Two-dimensional He⁺ in a cavity of radius 0.4 and in an electric field of 300: a moment bootstrap for the energy, and which identities to add

An electron moves in the xz plane at distance r from a nucleus of charge 2 fixed at the origin. An electric field of 300 is parallel to z. A hard wall confines it to r ≤ 0.4. E is the ground-state energy. In atomic units
  H = −∇²/2 + V, with V = 300z − 2/r.
A large variational calculation gives E ≈ −30.9415 (computed). The task is to prove a lower bound without a basis set.

The configurations are |z| ≤ r with r ≤ 0.4. The lowest state is unique and has no nodes, so it is a function of r and z. With Δ = ∇²,
  |∇r|² = 1, |∇z|² = 1, ∇r·∇z = z/r, Δr = 1/r, Δz = 0.

Let ψ be the lowest state, ⟨X⟩ the mean of X with weight |ψ|², and g = ∇ ln ψ. For any function f, ⟨f(H − E)⟩ = 0, which after integrating by parts reads
  ⟨f|g|²/2 + f(V − E) − Δf/4⟩ = 0.
For any vector field Y, integrating by parts gives
  ⟨Y·g + div Y/2⟩ = 0,
where div(h∇v) = ∇h·∇v + hΔv. Here Y and ∇f must stay bounded near the charges, have no jumps, and grow at most like a power, so that no boundary term is left. The bootstrap keeps a few of these identities, forgets that they come from a wave function, and allows any probability distribution of the configuration and of g that satisfies them. The bound is the lowest energy of any allowed distribution. An identity that this distribution already satisfies can't improve it alone. One that it violates may not either, if other distributions tie with it. To prove a bound, add the identities with multipliers, so that f and Y become sums. Completing the square in g gives
  ⟨f(V − E) − Δf/4 + div Y/2 − |Y|²/(2f)⟩ ≤ 0, provided that f ≥ 0.
So if the function in these brackets is nowhere negative with E₀ in place of E, then (E − E₀)⟨f⟩ ≥ 0, and E ≥ E₀. “Proved” means that this was verified rigorously for all configurations by Bernstein subdivision. Proved bounds are rounded down, and the gaps and their percentages come from the bounds and E as printed. Limits are for ε → 0⁺, and a vanishing probability can still add to a mean that is large there. The distributions are rounded, so they meet even the kept identities only to within about 3% of their terms.

Each round scans a list of 28 simple identities for single additions, taking each f with its matching Y. It also looks for groups, by adding all the identities up to some degree and, if they gain, dropping the least useful in turn. It sets aside additions that gain too little, are numerically doubtful, or would bring more than 6 new identities or 17 in all. Of the rest it keeps the one with the largest estimate of ln(old gap/new gap)/(n + 1), even if another has a better bound. Here n is the number of identities added, and the gap is to the computed E. Any other additions shown are picked afterwards, and only if their bounds are worse and don't nearly tie. The tests on the distributions also come afterwards, and play no part in the choice.

Start with (1) and (2):
  (1) f = 1: ⟨|g|²⟩/2 + 300⟨z⟩ − 2⟨1/r⟩ − E = 0.
  (2) Y = ∇r: ⟨∇r·g⟩ + ⟨1/r⟩/2 = 0.
With f = 1 and Y = 4∇r, E ≥ −128 is proved, which leaves a gap of 97 to the computed E.
The allowed distribution with the lowest energy is about this one (computed), which no wave function has:
  probability 1 at r = 0.4, z = −0.4 (at the wall, along −z), with g = −4∇r
  probability 5.5ε at r = ε, z = 0 (at the origin, at 90° to +z), with g = −4∇r

Round 1. Some of the candidate identities, tested on this distribution with E = −128:
  (3) Y = r∇z: ⟨r∇z·g⟩ + ⟨z/r⟩/2 = 0.
    Here the left side is 1.60 − 0.50 ≈ 1.10.
  (4) Y = ∇z: ⟨∇z·g⟩ = 0.
    Here the left side is 4.00.
  (5) f = r: ⟨r|g|²⟩/2 − ⟨1/r⟩/4 − 2 + 300⟨rz⟩ − E⟨r⟩ = 0.
    Here the left side is 3.2 − 2.0 − 2.0 − 48.0 + 51.2 ≈ 2.4.
  (6) Y = r∇r: ⟨r∇r·g⟩ + 1 = 0.
    Here the left side is −1.60 + 1.00 ≈ −0.60.
Adding identities to those kept so far would give (computed):
  (3): E ≥ −124
  (3), (4), (5) and (6): E ≥ −61
  (4): E ≥ −113
  (6): E ≥ −127
Keep (3), (4), (5) and (6). Leaving one of them out would give, for example (computed):
  (3), (4) and (5) alone: E ≥ −80
  (4), (5) and (6) alone: E ≥ −102
With f = 1 − 2.3r and Y = (2.96 − 5.5r)∇r + (7.9 − 20r)∇z, E ≥ −63 is proved, which leaves a gap of 32.

Round 2. Some of the candidate identities:
  (7) Y = z∇r: ⟨z∇r·g⟩ + ⟨z/r⟩ = 0.
  (8) f = r²: ⟨r²|g|²⟩/2 − 1 − 2⟨r⟩ + 300⟨r²z⟩ − E⟨r²⟩ = 0.
  (9) Y = r²∇z: ⟨r²∇z·g⟩ + ⟨z⟩ = 0.
  (10) f = z: ⟨z|g|²⟩/2 + 300⟨z²⟩ − 2⟨z/r⟩ − E⟨z⟩ = 0.
Adding identities to those kept so far would give (computed):
  (9): E ≥ −58
  (7): E ≥ −59
  (7), (8) and (9): E ≥ −52
  (7) and (10): E ≥ −59
Keep (7), (8) and (9). Leaving one of them out would give, for example (computed):
  (7) and (8) alone: E ≥ −59
  (7) and (9) alone: E ≥ −57
With f = 1 + 20r − 50r² and Y = (16.4 − 20r − 30z)∇r + (3 + 210r − 500r²)∇z, E ≥ −53 is proved, which leaves a gap of 22.

Round 3. Some of the candidate identities:
  (11) Y = z²∇r: ⟨z²∇r·g⟩ + 3⟨z²/r⟩/2 = 0.
  (12) f = r³: ⟨r³|g|²⟩/2 − 9⟨r⟩/4 − 2⟨r²⟩ + 300⟨r³z⟩ − E⟨r³⟩ = 0.
Adding identities to those kept so far would give (computed):
  (11): no gain (meaning under about 1% of what is left to gain)
  (12): E ≥ −47.4
  (10): no gain
Keep (12). With f = 1 − 6.1r + 30r² − 50r³ and Y = (0.95 + 2r − 8z)∇r + (4.44 + 6r − 30r²)∇z, E ≥ −48 is proved, which leaves a gap of 17.
One more round was tried, but did not end in a better proved bound.

With 10 identities, the gap is 18% of the first one.